Anticommutation bounds for the XY model on a 9-site fragment of the face-centred cubic lattice

With Pauli matrices X, Y, Z on 9 sites, H is the sum of
4XᵢXⱼ + YᵢYⱼ on i–j = 1–2, 1–4, 1–5, 1–7, 2–4, 2–5, 3–5, 3–9, 4–6, 4–7, 4–8, 5–7, 5–9, 6–8
Bound its lowest eigenvalue E₀.

Bounds, including those on the stars' eigenvalues, are rounded outwards (lower ones down, upper ones up). Percentages come from the printed bounds.

The 28 terms alone give E₀ ≥ −14×4 − 14×1 = −70. If strings P anticommute in pairs, (Σ cP)² = Σ c². Split H into such groups, and add up their minima:
  4X₁X₂ + Y₁Y₇ ≥ −√17
  Y₁Y₂ + 4X₂X₄ ≥ −√17
  4X₁X₄ + Y₄Y₇ ≥ −√17
  Y₁Y₄ + 4X₁X₅ ≥ −√17
  Y₁Y₅ + 4X₂X₅ ≥ −√17
  4X₁X₇ + Y₅Y₇ ≥ −√17
  Y₂Y₄ + 4X₄X₈ ≥ −√17
  Y₂Y₅ + 4X₃X₅ ≥ −√17
  Y₃Y₅ + 4X₅X₇ ≥ −√17
  4X₃X₉ + Y₅Y₉ ≥ −√17
  Y₃Y₉ + 4X₅X₉ ≥ −√17
  4X₄X₆ + Y₆Y₈ ≥ −√17
  Y₄Y₆ + 4X₆X₈ ≥ −√17
  4X₄X₇ + Y₄Y₈ ≥ −√17
So E₀ ≥ −14×√17 ≥ −57.724.

Or split H into stars, each with half of each of one site's bonds. Their lowest eigenvalues are at least −8.085 for {1}, −6.106 for {2,7}, −4.124 for {3,6,8,9} and −10.08 for {4,5}, so E₀ ≥ −56.953.

From above, take a stabilizer state with X₁X₄ = X₁X₅ = X₂X₄ = X₃X₉ = Y₃Y₉ = X₄X₇ = X₆X₈ = Y₆Y₈ = −1. Then X₂X₅ = X₁X₄·X₁X₅·X₂X₄ = −1, X₅X₇ = X₁X₄·X₁X₅·X₄X₇ = −1, X₁X₂ = X₁X₄·X₂X₄ = +1 (frustrated) and X₁X₇ = X₁X₄·X₄X₇ = +1 (frustrated). The other 16 terms average 0, as each anticommutes with one of these (Y₁Y₂ with X₁X₄, Y₁Y₄ with X₁X₅, Y₁Y₅ with X₁X₄, Y₁Y₇ with X₁X₄, Y₂Y₄ with X₁X₄, Y₂Y₅ with X₁X₅, X₃X₅ with Y₃Y₉, Y₃Y₅ with X₁X₅, …). So E₀ ≤ −8×4 − 2×1 + 2×4 = −26.

Diagonalization certifies −26.63646 ≤ E₀ ≤ −26.63645. Relative to that upper bound, the groups are 117% off, the stars 114% and the stabilizer state 2.4%. A moment bound minimizes ⟨H⟩ requiring only ⟨O†O⟩ ≥ 0, for O in the span of 1 and:
  the 27 single Paulis (33 moments after symmetry): E₀ ≥ −37.501, 41% off
  the 28 terms, knowing only which anticommute (Lovász): E₀ ≥ −57.724, 117% off
  the terms, with their true products (76 moments): E₀ ≥ −27.004, 1.4% off
  + all strings on a site or bond (252 moments, 0.2 s): E₀ ≥ −26.735, 0.37% off
  + products of touching terms (403 moments, 0.7 s): E₀ ≥ −26.6365, <0.001% off
  + products of any two terms (917 moments, 11 s): E₀ ≥ −26.6365, <0.001% off

Uncertified means of each type of term:
term | Lovász | last relaxation | a ground state
XX | −0.970 | −0.419 | −0.419
YY | −0.243 | −0.224 | −0.224